Bounds on the addition energy of an open sawtooth chain of 5 triangles in the Hubbard model

The 11 sites have one orbital each, and the 15 bonds are 1–2–3–4–5–6, 1–7, 2–7, 2–8, 3–8, 3–9, 4–9, 4–10, 5–10, 5–11 and 6–11. The Hamiltonian is H = −t Σ hᵢⱼ + U Σ nᵢ↑nᵢ↓, where hᵢⱼ = Σσ (c†ᵢσ cⱼσ + h.c.) hops along a bond. Here t = 1 and U = 6, so energies are in units of t.

E(N) is the lowest energy of this finite lattice model with N electrons and any spin. We bound Δ = E(11) + E(9) − 2E(10).

Bounds are rounded outwards (lower ones down, upper ones up). Differences and percentages come from the printed numbers.

The one-electron levels are −3.0266, −2.4458, −1.6308, −0.7968, −0.2010, 1 (twice), 1.2648, 1.3703, 1.5937 and 1.8723, so 10 free electrons close a shell below a gap of 1.2010.

energy | N = 9 | N = 10 | N = 11 | second difference
free electrons | −16.0010 | −16.2020 | −15.2020 | 1.2010
least interaction energy | 0 | 0 | 0 | 0
best determinant found (upper bounds) | −7.494 | −5.681 | −3.390 | 0.478
Lanczos vector (upper bounds) | −9.756 | −7.909 | −4.766 | 1.296

The Lanczos vectors have spins 1/2, 0 and 1/2. To prove Δ > 0, lower bounds on E(9) and E(11) must add up to more than 2×(−7.909) = −15.818. For each N we minimize ⟨H⟩ over moments for which ⟨A†B⟩ is a positive semidefinite matrix and ⟨A†(Σnᵢ − N)⟩ = 0, averaging over the eight permutations of the sites that preserve H, and verify the dual solution in interval arithmetic. For N = 9 and 11 every multiplet has a member with total Sᶻ = ½, so that is fixed too. Rung 0 draws A and B from 1, cᵢσ, nᵢ, nᵢ↑nᵢ↓, cᵢ↑cᵢ↓ and the spins Sᵢ, and each later rung adds a family, all together with adjoints, spin-rotated images and i ↔ j.

rung | added | most moments | seconds | E(9) ≥ | E(10) ≥ | E(11) ≥ | Δ ≥ | Δ ≤
0 | – | 273 | 0.2 | −16.002 | −16.116 | −14.945 | −15.129 | 17.710
1 | nᵢ↓cᵢ↑ on the 11 sites | 389 | 0.3 | −10.579 | −9.205 | −7.070 | −1.831 | 3.888
2 | Sᶻᵢcⱼ↑ + S⁻ᵢcⱼ↓ on the 15 bonds | 1012 | 2.3 | −10.113 | −8.358 | −5.545 | 0.160 | 2.194
3 | Sᶻᵢcₖ↑ + S⁻ᵢcₖ↓ on the 16 pairs i, k two bonds apart | 2162 | 11 | −10.003 | −8.219 | −5.364 | 0.451 | 1.916
4 | S⁺ᵢcⱼ↓ on the 15 bonds | 3469 | 46 | −9.953 | −8.207 | −5.312 | 0.553 | 1.892
5 | c†ᵢσ cⱼσ′ and cᵢσ cⱼσ′ on the 15 bonds | 4182 | 62 | −9.944 | −8.198 | −5.306 | 0.568 | 1.874

Rung 2 is the first to prove Δ > 0. By the last, 10 electrons are favoured over both 9 and 11 for every chemical potential between −7.909 + 9.944 = 2.035 and −5.306 + 7.909 = 2.603. Rung 4 shows that the determinants' 0.478 is too low. The last brackets on the three energies are 0.188, 0.289 and 0.540 wide, which makes that on Δ 1.306 wide, or 101% of the trial states' |Δ|.

Rung 3 gives these bounds when it is told less about the sector.

rung 3 with | E(9) ≥ | E(10) ≥ | E(11) ≥ | Δ ≥ | Δ ≤
no condition on Sᶻ | −10.034 | −8.219 | −5.387 | 0.397 | 1.916
only ⟨Σnᵢ⟩ = N | −10.034 | −8.219 | −5.387 | 0.397 | 1.916

These are some of the last rung's uncertified moments, with the symmetry-averaged trial states' in brackets.

moment | N = 9 | N = 10 | N = 11
⟨n₁⟩ | 0.830 (0.836) | 0.930 (0.935) | 1.004 (1.008)
⟨n₂⟩ | 0.741 (0.727) | 0.873 (0.884) | 0.990 (0.990)
⟨n₃⟩ | 0.803 (0.808) | 0.867 (0.850) | 0.986 (0.995)
⟨n₈⟩ | 0.855 (0.850) | 0.933 (0.932) | 1.011 (0.999)
⟨n₉⟩ | 0.882 (0.889) | 0.937 (0.927) | 1.012 (1.001)
Σ⟨nᵢ↑nᵢ↓⟩ | 0.488 (0.510) | 0.613 (0.642) | 0.768 (0.742)

Around other electron numbers, rung 3 gives:

N | E(N) ≥ | E(N) ≤ | Δ ≥ | trial Δ | Δ ≤
6 | −11.359 | −11.171 | – | – | –
7 | −11.340 | −11.139 | −0.081 | 0.348 | 0.750
8 | −11.000 | −10.759 | 0.175 | 0.623 | 1.105
9 | −10.003 | −9.756 | 0.293 | 0.844 | 1.338
10 | −8.219 | −7.909 | 0.451 | 1.296 | 1.916
11 | −5.364 | −4.766 | 0.023 | 1.079 | 2.275
12 | −1.290 | −0.544 | −0.533 | 0.608 | 2.100
13 | 3.743 | 4.286 | −0.561 | 0.651 | 1.737
14 | 9.301 | 9.767 | – | – | –